Closed-form bounds for a C₁₄H₁₄ hydrocarbon with one hexagon in the Hubbard model

The molecule is C₁₄H₁₄, with the SMILES C=CC(=C)c1c(C=C)cccc1C=C. Its 14 carbons, numbered in that order, have one π orbital each, and the 14 bonds are 1–2–3–4, 5–6–7–8, 9–10–11–12–13–14, 3–5, 5–12 and 6–9. The Hamiltonian is H = −t Σ hᵢⱼ + U Σ nᵢ↑nᵢ↓, where hᵢⱼ = Σσ (c†ᵢσ cⱼσ + h.c.) hops along a bond. Here t = 1 and U = 6, so energies are in units of t.

We bracket E₀, the lowest energy of this finite lattice model with 14 π electrons, from the bond graph and its spectrum. Working figures are rounded, while bounds come from interval arithmetic.

Bounds are rounded outwards (lower ones down, upper ones up), and working figures to the nearest. Gaps and percentages come from the printed bounds.

The graph is bipartite, with the seven atoms 1, 3, 6, 8, 10, 12 and 14 on one sublattice and seven on the other, so by Lieb's theorem the ground state has spin 0. Its adjacency matrix A has no zero eigenvalues, and the eigenvalues are ±x, where y = x² solves y⁷ − 14y⁶ + 73y⁵ − 182y⁴ + 229y³ − 142y² + 40y − 4 = 0. So x = 2.36810, 1.72043, 1.61803, 1.22263, 0.84294, 0.61803 and 0.47633. Dropping the repulsion gives E₀ ≥ −2Σx ≥ −17.733.

At half filling the repulsion equals 3Σ(nᵢ − 1)². Shared equally among each atom's bonds, it leaves 14 dimers, whose lowest states are singlets at w/2 − √(w²/4 + 4), with w the mean of 6/degree over the two ends.

degrees | bonds | w | energy ≥
1 and 2 | 3 | 9/2 | −0.7604
1 and 3 | 1 | 4 | −0.8285
2 and 2 | 2 | 3 | −1.0000
2 and 3 | 5 | 5/2 | −1.1085
3 and 3 | 3 | 2 | −1.2361

These add up to −14.3605. Give each atom all of its repulsion and half of each hop. Its d neighbours act as one orbital with hopping √d/2, so that star's lowest energy is 1.5 − √(2.25 + d). With four of degree 1, six of degree 2 and four of degree 3, E₀ ≥ −4×0.3028 − 6×0.5616 − 4×0.7913 = −7.7460.

Langer and Mattis's bound splits H − 21 by spin, into two copies of Tσ + 1.5Σsᵢ(nᵢσ − ½), where Tσ is one spin's hopping and sᵢ = 2nᵢ,−σ − 1 = ±1 is conserved. With s the diagonal matrix of those signs, each is at least −½tr√(A² + 2.25 − 1.5(As + sA)). Changing sign on one sublattice reverses only the last term, so by concavity it can be dropped:
E₀ ≥ 21 − tr√(A² + 2.25) ≈ 21 − 2(2.8032 + 2.2825 + 2.2064 + 1.9352 + 1.7206 + 1.6223 + 1.5738) = −7.2880, and the certified bound is E₀ ≥ −7.288.

For upper bounds, let the two spins fill the negative levels of −A with opposite staggered potentials ±Δ. At Δ = 2.7, with ω = √(x² + Δ²), each eigenvalue ±x contributes −x²/ω to the hopping energy and Δ/ω to the total staggered moment.

x | eigenvalues | ω | x²/ω | Δ/ω
2.36810 | 2 | 3.59136 | 1.56150 | 0.75180
1.72043 | 2 | 3.20154 | 0.92452 | 0.84334
1.61803 | 2 | 3.14770 | 0.83173 | 0.85777
1.22263 | 2 | 2.96392 | 0.50434 | 0.91096
0.84294 | 2 | 2.82852 | 0.25121 | 0.95456
0.61803 | 2 | 2.76983 | 0.13790 | 0.97479
0.47633 | 2 | 2.74169 | 0.08276 | 0.98479

The hopping energy is −8.58792, and the moment per atom is m = 0.896859. Each atom's double occupancy is (1 − mᵢ²)/4, and uneven moments only lower the total, so this spin-density wave's repulsion is at most 21(1 − m²) ≈ 4.10852, and E₀ ≤ −4.479. A self-consistent unrestricted determinant reaches −4.506, with |n↑ − n↓| = 0.95 (4), 0.94 (1, 8, 14), 0.89 (2, 7, 9, 10, 11, 13), 0.85 (5) and 0.84 (3, 6, 12) on the atoms in brackets.

A product of singlets puts the six-electron ground state on the hexagon {5, 6, 9, 10, 11, 12} (at most −2.6485) and the two-electron one on 1–2, 3–4, 7–8 and 13–14 (3 − √13 = −0.6056 each). The other four bonds average to zero, so E₀ ≤ −5.070.

With the product of singlets, −7.288 ≤ E₀ ≤ −5.070, a gap of 44% of that state's binding energy from separate atoms. The ground state is also a trial state at any other U′, with energy E₀ + (U′ − 6)D, where D = Σ⟨nᵢ↑nᵢ↓⟩. Langer and Mattis's bound is −11.453 at U′ = 2.5 and −3.236 at U′ = 16.5, so (−3.236 + 5.070)/10.5 ≤ D ≤ (−5.070 + 11.453)/3.5. The mean double occupancy D/14 therefore lies between 0.012 and 0.131.